Ground-state bootstrap of coupled anharmonic modes

On the whole of ℝ², with ħ = 1, H = p_x² + 0.5p_y² + V and
  V = 0.5x⁴ + y² + 0.25y⁴ − 0.1x²y² − 0.5xy².
Bound the ground energy E₀ on both sides.

Bounds, including derived ones, are rounded outwards (lower ones down, upper ones up). Widths, growth factors and percentages come from the printed numbers, and keep two significant digits.

The ground state is invariant under y → −y. The partial derivatives of V are
  V_x = 2x³ − 0.2xy² − 0.5y²
  V_y = −0.2x²y + y³ − xy + 2y
Stationarity, ⟨[H, O]⟩ = 0, gives
  O = xp_x: ⟨p_x²⟩ = ⟨x⁴⟩ − 0.1⟨x²y²⟩ − 0.25⟨xy²⟩
  O = yp_y: ⟨p_y²⟩ = −0.2⟨x²y²⟩ + ⟨y⁴⟩ − ⟨xy²⟩ + 2⟨y²⟩
  O = p_x: 2⟨x³⟩ − 0.2⟨xy²⟩ − 0.5⟨y²⟩ = 0
So E₀ = ⟨ε⟩, with ε = 1.5x⁴ − 0.3x²y² + 0.75y⁴ − 1.25xy² + 2y².

Every state has ⟨O†O⟩ ≥ 0, and the ground state also has ⟨O†[H, O]⟩ ≥ 0, as O cannot lower its energy. For O = ∂_x + W, with a polynomial W, these are ⟨P⟩ ≥ 0 and ⟨N⟩ ≥ 0, where
  P = 0.5xV_x + W² − W_x, N = ½V_xx − 2WV_x + W_x² + 0.5W_y², and likewise in the other variables, with their own ⟨p²⟩ from above as the first term of P.

From below:
  O = ∂_x + 0.8x + 0.1x² − 0.3y²: P₁ = 1.01x⁴ − 0.16x²y² + 0.09y⁴ + 0.16x³ − 0.73xy² + 0.64x² − 0.2x − 0.8
  O = ∂_y + 1.5y: P₂ = −0.2x²y² + y⁴ − xy² + 4.25y² − 1.5
  ε − P₁ − 0.5P₂ = 0.49x⁴ − 0.04x²y² + 0.16y⁴ − 0.16x³ − 0.02xy² − 0.64x² − 0.125y² + 0.2x + 1.55
This equals 1.22 + vᵀGv, where the positive pivots of G's Gaussian elimination show that it is a sum of squares:
  v = (y², x², x, 1), G = [0.16, −0.02, −0.01, −0.0625; −0.02, 0.49, −0.08, −0.35; −0.01, −0.08, 0.06, 0.1; −0.0625, −0.35, 0.1, 0.33], pivots ≈ 0.16, 0.49, 0.046, 0.014
Hence E₀ ≥ 1.22.

From above:
  O = ∂_x + 1.7x: N₃ = −6.8x⁴ + 0.68x²y² + 1.7xy² + 3x² − 0.1y² + 2.89
  O = ∂_y + 1.8y: N₄ = 0.72x²y² − 3.6y⁴ + 3.6xy² − 0.1x² − 5.7y² − 0.5x + 2.62
  −ε − 0.3N₃ − 0.3N₄ = 0.54x⁴ − 0.12x²y² + 0.33y⁴ − 0.34xy² − 0.87x² − 0.26y² + 0.15x − 1.653
This equals −2.25 + vᵀGv:
  v = (y², x², x, 1), G = [0.33, −0.06, −0.17, −0.13; −0.06, 0.54, 0, −0.5; −0.17, 0, 0.13, 0.075; −0.13, −0.5, 0.075, 0.597], pivots ≈ 0.33, 0.53, 0.041, 0.015
Hence E₀ ≤ 2.25.

Give weight 1 to x and y and weight 2 to each momentum. Both conditions, for all O up to a total weight, and stationarity, for products of two such O, form a semidefinite program in the moments. Its least and greatest ⟨H⟩ bound E₀, and its duals are checked exactly. The width between the bounds is relative to the zero-point energy, E₀ − min V ≈ 1.60.

constraints | free moments | lower | upper | width | seconds
⟨V⟩ with position moments only | 8 | −0.0001 | none | — | 0.01
weight 2, without ⟨O†[H, O]⟩ ≥ 0 | 7 | 1.30 | none | — | 0.01
weight 2 (8 operators) | 10 | 1.30 | 2.15 | 0.53 | 0.02
weight 3 (16 operators) | 20 | 1.5985 | 1.637 | 0.024 | 0.05
weight 4 (30 operators) | 30 | 1.601751 | 1.60238 | 3.9×10⁻⁴ | 0.1
weight 5 (50 operators) | 48 | 1.60176689 | 1.60176783 | 5.9×10⁻⁷ | 0.5
weight 6 (80 operators) | 65 | 1.60176692 | 1.60176694 | 1.3×10⁻⁸ | 3

Trial states give E₀ ≤ 1.6057 (Hartree product) and E₀ ≤ 1.60176693 (44 oscillator states a variable). The bootstrap's upper bound passes the first at weight 4.

With constraints left out at weight 4, each bound's distance from the opposite end of the best interval, [1.60176692, 1.60176693], grows by the factor in brackets:

restriction | lower | upper
no O above weight 2 mixes variables | 1.60142 (×22) | 1.6054 (×5.9)
⟨O†O⟩ only without momenta | 1.41 (×12000) | 1.689 (×140)
⟨O†[H, O]⟩ ≥ 0 only to weight 3, stationarity kept | 1.5986 (×200) | 1.637 (×57)
⟨O†O⟩ only to weight 3 | 1.5990 (×170) | 1.614 (×20)
no O of weight 4 acts on x | 1.5989 (×180) | 1.633 (×51)

The same constraints bound other means. The further columns are uncertified.

mean of | certified at weight 4 | a loose optimum at weight 2, without ⟨O†[H, O]⟩ ≥ 0 | Hartree product state
x | [0.06581, 0.06657] | 0.045 | 0.065
x² | [0.4639, 0.4655] | 0.64 | 0.46
y² | [0.30698, 0.30710] | 0.34 | 0.30
x²y² | [0.14671, 0.14731] | 0.22 | 0.14
x⁴ | [0.58139, 0.58181] | 0.42 | 0.58
p_x² | [0.55783, 0.55824] | 0.39 | 0.56

O = y + 0.08xy − 0.03y³ has zero mean, ⟨O[H, O]⟩ ≤ 0.482 and ⟨O²⟩ ≥ 0.2973, so E₁ − E₀ ≤ 1.622 (diagonalization gives 1.620). The variance of y is at least 0.306, so the dipole sum rule makes its polarizability at least 4 × 0.306² ≥ 0.374. A Gaussian with variances 0.44 and 0.3, centred at (0.06, 0), gives E₀ ≤ 1.6252, above the best upper bound by 1.5% of the zero-point energy.